Temple's bound for Li₂H₄⁹⁺ as a piece of the triangular lattice

Nuclei 1–6, of charges 1, 1, 3, 1, 3, 1, are fixed in the xy plane at (0,0), (1,1), (2,0), (3,1), (5,1) and (6,2), with x in units of 0.4 and y in units of 0.4√3. An electron in ℝ³, at distances r₁, …, r₆ from them, has H = −½Δ − 1/r₁ − 1/r₂ − 3/r₃ − 1/r₄ − 3/r₅ − 1/r₆ in atomic units. We enclose its ground energy E from a trial function's mean ⟨H⟩ and variance σ².

Bounds are rounded outwards (lower ones down, upper ones up), and gaps come from the printed numbers. Each basis's ⟨H⟩ and Eckart's numerator are rounded up, and ρ and Eckart's denominator down.

The point group is Cs, and no two sites are equivalent. The distances, which the sums use unrounded, are
site | to 1 | to 2 | to 3 | to 4 | to 5 | to 6 | others' charge/distance, summed | ⟨H⟩ in its 1s orbital
1 | 0 | 0.8 | 0.8 | 1.39 | 2.12 | 2.77 | 7.50 | −6.01
2 | 0.8 | 0 | 0.8 | 0.8 | 1.6 | 2.12 | 8.60 | −6.61
3 | 0.8 | 0.8 | 0 | 0.8 | 1.39 | 2.12 | 6.39 | −10.8
4 | 1.39 | 0.8 | 0.8 | 0 | 0.8 | 1.39 | 10.2 | −7.30
5 | 2.12 | 1.6 | 1.39 | 0.8 | 0 | 0.8 | 5.76 | −10.2
6 | 2.77 | 2.12 | 2.12 | 1.39 | 0.8 | 0 | 6.72 | −5.66

The ground state has no node, so the group leaves it unchanged, and all trial functions below are invariant too. If ρ is at most the next level of that symmetry, then ⟨(H−E)(H−ρ)⟩ ≥ 0, so E ≥ ⟨H⟩ − σ²/(ρ − ⟨H⟩) once ⟨H⟩ < ρ. Birman–Schwinger with N Sturmian shells on each of the 6 sites and a bounded tail certifies these floors under the first three such levels:
N | lowest | second | third | time
2 | −14.6 | −14.4 | −9.61 | 30 ms
4 | −11.8 | −11.0 | −7.46 | 40 ms
6 | −11.4 | −10.4 | −7.10 | 0.1 s
8 | −11.3 | −10.2 | −7.02 | 0.6 s
10 | −11.26 | −10.13 | −6.994 | 2.9 s
So take ρ = −10.2.

As a first trial function u, add up
e^(−8r₁²);
e^(−8r₂²);
2e^(−r₃²) + 10e^(−8r₃²);
e^(−r₄²) + 3e^(−8r₄²);
e^(−r₅²) + 5e^(−8r₅²).
With T = −½Δ and V = T − H, normalized u has ⟨T⟩ = 3.648, ⟨V⟩ = 14.417, ‖Tu‖² = 52.0, 2⟨Tu,Vu⟩ = 174.0 and ⟨V²⟩ = 264.3. So ⟨H⟩ is in [−10.769, −10.768] and σ² = ‖Hu‖² − ⟨H⟩² ≈ 52.0 − 174.0 + 264.3 − 116.0, from unrounded integrals, is at most 26.4, which gives E ≥ −10.769 − 26.4/0.568 ≥ −57.3.

Now give each site Gaussians with exponents 0.2×2.5ʲ, j = 0–31 for s, 1–10 for p, 1–6 for d and 2–4 for f, and keep their combinations of that symmetry; the interval integrals take 16 s. Temple uses the Ritz vector, and Lehmann's bound is Temple's maximized over the basis, which grows in j or in angular momentum, whichever gives the smaller σ². The split is the percentage of σ² within 0.04 of a site, from 0.04 to 0.4, and beyond 0.4 (uncertified).
basis | size | ⟨H⟩ | σ² ≤ | split | Temple | Lehmann | its gap/(−E)
s, j≤3 | 24 | −10.78 | 19.1 | 37/53/10 | −43.8 | −40.0 | 260%
s, j≤6 | 42 | −11.15 | 14.3 | 83/15/2 | −26.3 | −23.1 | 107%
s, j≤10 | 66 | −11.16 | 3.40 | 80/10/10 | −14.8 | −14.4 | 29%
s, j≤15 | 96 | −11.163 | 0.946 | 31/32/37 | −12.15 | −12.09 | 8.3%
sp, j≤15 | 216 | −11.217 | 0.320 | 89/6/5 | −11.54 | −11.52 | 2.7%
sp, j≤20 | 246 | −11.2172 | 0.0648 | 45/28/27 | −11.281 | −11.277 | 0.53%
spd, j≤20 | 354 | −11.2184 | 0.0305 | 94/3/3 | −11.249 | −11.248 | 0.26%
spd, j≤25 | 384 | −11.21841 | 0.00505 | 62/20/18 | −11.2234 | −11.2228 | 0.039%
spd, j≤31 | 420 | −11.21841 | 0.00232 | 18/44/38 | −11.2207 | −11.2202 | 0.016%
spdf, j≤31 | 492 | −11.218442 | 0.000572 | 44/27/29 | −11.21901 | −11.21888 | 0.0039%
In the last row Temple's bound is 0.000572/1.02 ≈ 0.00056 under ⟨H⟩, and beats the Sturmian floor −11.26.

Raising the top exponent from 1.8×10⁷ to 1.8×10⁹ divides σ² by 6.0 and lifts Temple's bound by 0.026, while the unrounded ⟨H⟩ moves by less than 10⁻⁹. A missing cusp costs variance in proportion to (charge × ψ)² at the site. The best ψ has |ψ| = 0.28 at {1}, |ψ| = 0.44 at {2}, |ψ| = 2.5 at {3}, |ψ| = 0.73 at {4}, |ψ| = 1.2 at {5} and |ψ| = 0.10 at {6}, which, counting every site, predicts shares of <1%, <1%, 80%, 1%, 19% and <1%; within 0.04 of the sites, the row spd, j≤20 has <1%, <1%, 81%, 1%, 18% and <1%.

Leaving out some of the 492 functions moves the two unrounded bounds as follows:
left out | ⟨H⟩ rises by | Lehmann falls by
j>10 | 5.3×10⁻⁵ | 2.3
exponents up to 0.5 | 2.2×10⁻⁵ | 0.00029
p | 0.0012 | 0.063
d | 0.00053 | 0.018
f | 2.7×10⁻⁵ | 0.0012
those on {1} | 0.00087 | 0.044
those on {2} | 0.0018 | 0.10
those on {3} | 0.26 | 0.57
those on {4} | 0.0057 | 0.29
those on {5} | 0.049 | 0.038
those on {6} | 0.00013 | 0.0053

The second level's floor from N = 2, −14.4, is under E itself and can't serve as ρ. With ρ = −11 from N = 4, Temple's last gap would be 0.0026 in place of 0.00056. Lehmann's method with two levels under ρ = −7 gives E ≥ −11.21855. Its floor for the second level of this symmetry, with the second Ritz value, puts that level in [−10.05939, −10.05923], which is [1.15905, 1.15932] above E. By Eckart's inequality, at most (⟨H⟩ − E)/(ρ − E) ≤ 0.00011/1.01 ≤ 0.00011 of the last Ritz vector's squared norm lies outside the true state. Altogether −11.21855 ≤ E ≤ −11.218442.